7 to 60 nucleons held together by a nuclear force without exchange

N identical fermions move in the three-dimensional continuum at zero total momentum, with H = Σpᵢ²/2m + Σv(rᵢⱼ) over all pairs and v(r) = 145 exp(−(r/0.82)²) − 83 exp(−(r/1.6)²). Units are MeV and fm, with ħ²/m = 41.47. They have four spin–isospin states. Bound the bottom E of the spectrum when these hold 2 + 2 + 2 + 1, 4 + 4 + 4 + 3, 10 + 10 + 10 + 9 or 15 + 15 + 15 + 15 particles.

Bounds are rounded outwards (lower ones down, upper ones up), with each boson energy in the summary rounded up. Gaps come from the printed numbers.

Pairs. At zero total momentum H is the sum over pairs of ap² + v with a = 82.94/N (Hall–Post), so an even pair is above that operator's lowest even level, and an odd pair above its lowest odd one (0 if there is none). Even pairs outnumber odd ones by at most Σ(column − row) over the Young diagram whose columns are the spin populations.
Stars. H is also half the sum, over each choice of a central particle, of the others moving independently around it in ap² + v with a = 41.47/(N − 1) (Lévy-Leblond). They must fill its levels by Pauli's rule. Let Fₙ be the sum of the lowest n states; labels such as 1p count the levels within a partial wave. A spin state with n particles then contributes [(N − n)Fₙ + nFₙ₋₁]/2.
Upper bounds come from determinants of oscillator orbitals, the lowest being exp(−r²/2s), filled in the order x, y, z, xx, xy, xz, yy, …. With Q quanta, their internal kinetic energy is 41.47(Q + (3/2)(N − 1))/2s, and their potential energy is a sum of Talmi integrals Iₖ, the means of v in the densities r²ᵏ exp(−r²/2s).

N = 2 + 2 + 2 + 1. At a ≈ 11.85 the even and odd levels are at least −10.05 and −1.13. The diagram gives 6, so on average at least 7.5 of the 21 pairs are odd, and E ≥ 13.5 × (−10.05) + 7.5 × (−1.13) ≥ −144.2. At a ≈ 6.912 the lowest states are at or above −14.08 (1s) and −7.53 (1p ×3), so E ≥ 7.5 F₂ + 6 F₁ = 7.5 × (−21.61) + 6 × (−14.08) ≥ −246.6. The determinant has Q = 3 and ⟨H⟩ = 248.82/s + (51/4)I₀ + 6I₁ + (9/4)I₂. At s = 1.39, I₀, I₁, … ≈ −15.087, −10.780, −5.8590, so ⟨H⟩ ≈ 179.0 − 270.2 and E ≤ −91.2.

N = 4 + 4 + 4 + 3. At a ≈ 5.529 the even and odd levels are at least −15.57 and −10.06. The diagram gives 0, so on average at least 52.5 of the 105 pairs are odd, and E ≥ 52.5 × (−15.57) + 52.5 × (−10.06) ≥ −1346. At a ≈ 2.962 the lowest states are at or above −19.19 (1s) and −16.01 (1p ×3), so E ≥ 16.5 F₄ + 12 F₃ + 1.5 F₂ = 16.5 × (−67.22) + 12 × (−51.21) + 1.5 × (−35.20) ≥ −1777. The determinant has Q = 11 and ⟨H⟩ = 663.52/s + (165/4)I₀ + 45I₁ + (75/4)I₂. At s = 0.836, I₀, I₁, … ≈ −16.78, −17.23, −12.46, so ⟨H⟩ ≈ 794 − 1701 and E ≤ −907.

N = 10 + 10 + 10 + 9. At a ≈ 2.127 the even and odd levels are at least −20.81 and −18.48. The diagram gives −114, so on average at least 427.5 of the 741 pairs are odd, and E ≥ 313.5 × (−20.81) + 427.5 × (−18.48) ≥ −14425. At a ≈ 1.091 the lowest states are at or above −23.51 (1s), −22.29 (1p ×3), −19.95 (1d ×5) and −16.69 (1f ×7), so E ≥ 43.5 F₁₀ + 30 F₉ + 4.5 F₈ = 43.5 × (−206.82) + 30 × (−190.13) + 4.5 × (−170.18) ≥ −15467. The determinant has Q = 58 and ⟨H⟩ = 2384.525/s + (11163/64)I₀ + (2413/8)I₁ + (1447/32)I₂ + 140I₃ + (5103/64)I₄. At s = 0.547, I₀, I₁, … ≈ −14.618, −21.137, −18.956, −14.859, −11.012, so ⟨H⟩ ≈ 4359.3 − 12740.6 and E ≤ −8381.

N = 15 + 15 + 15 + 15. At a ≈ 1.382 the even and odd levels are at least −22.64 and −21.10. The diagram gives −330, so at least 1050 of the 1770 pairs are odd, and E ≥ 720 × (−22.64) + 1050 × (−21.10) ≥ −38456. At a ≈ 0.7029 the lowest states are at or above −24.93 (1s), −24.13 (1p ×3), −22.59 (1d ×5) and −20.37 (1f ×7), so E ≥ 90 F₁₅ + 30 F₁₄ = 90 × (−332.49) + 30 × (−312.12) ≥ −39288. The determinant has Q = 120 and ⟨H⟩ = (1729299/400)/s + ⟨V⟩. At s = 0.457, ⟨H⟩ ≈ 9460.1 − 30459.8 and E ≤ −20999.

Summary. The first bound puts every pair in the even level. The gap is between the best lower bound and the upper one, relative to the size of the lower bound.
N | no Pauli rule | parity | stars | upper bound | gap
2 + 2 + 2 + 1 | −211.1 | −144.2 | −246.6 | −91.2 | 37% (parity)
4 + 4 + 4 + 3 | −1635 | −1346 | −1777 | −907 | 33% (parity)
10 + 10 + 10 + 9 | −15421 | −14425 | −15467 | −8381 | 42% (parity)
15 + 15 + 15 + 15 | −40073 | −38456 | −39288 | −20999 | 45% (parity)
Subtracting the energy of a Gaussian state of as many bosons proves that antisymmetry costs at least −144.2 + 182.5 = 38.3 for N = 7; for the rest it proves nothing.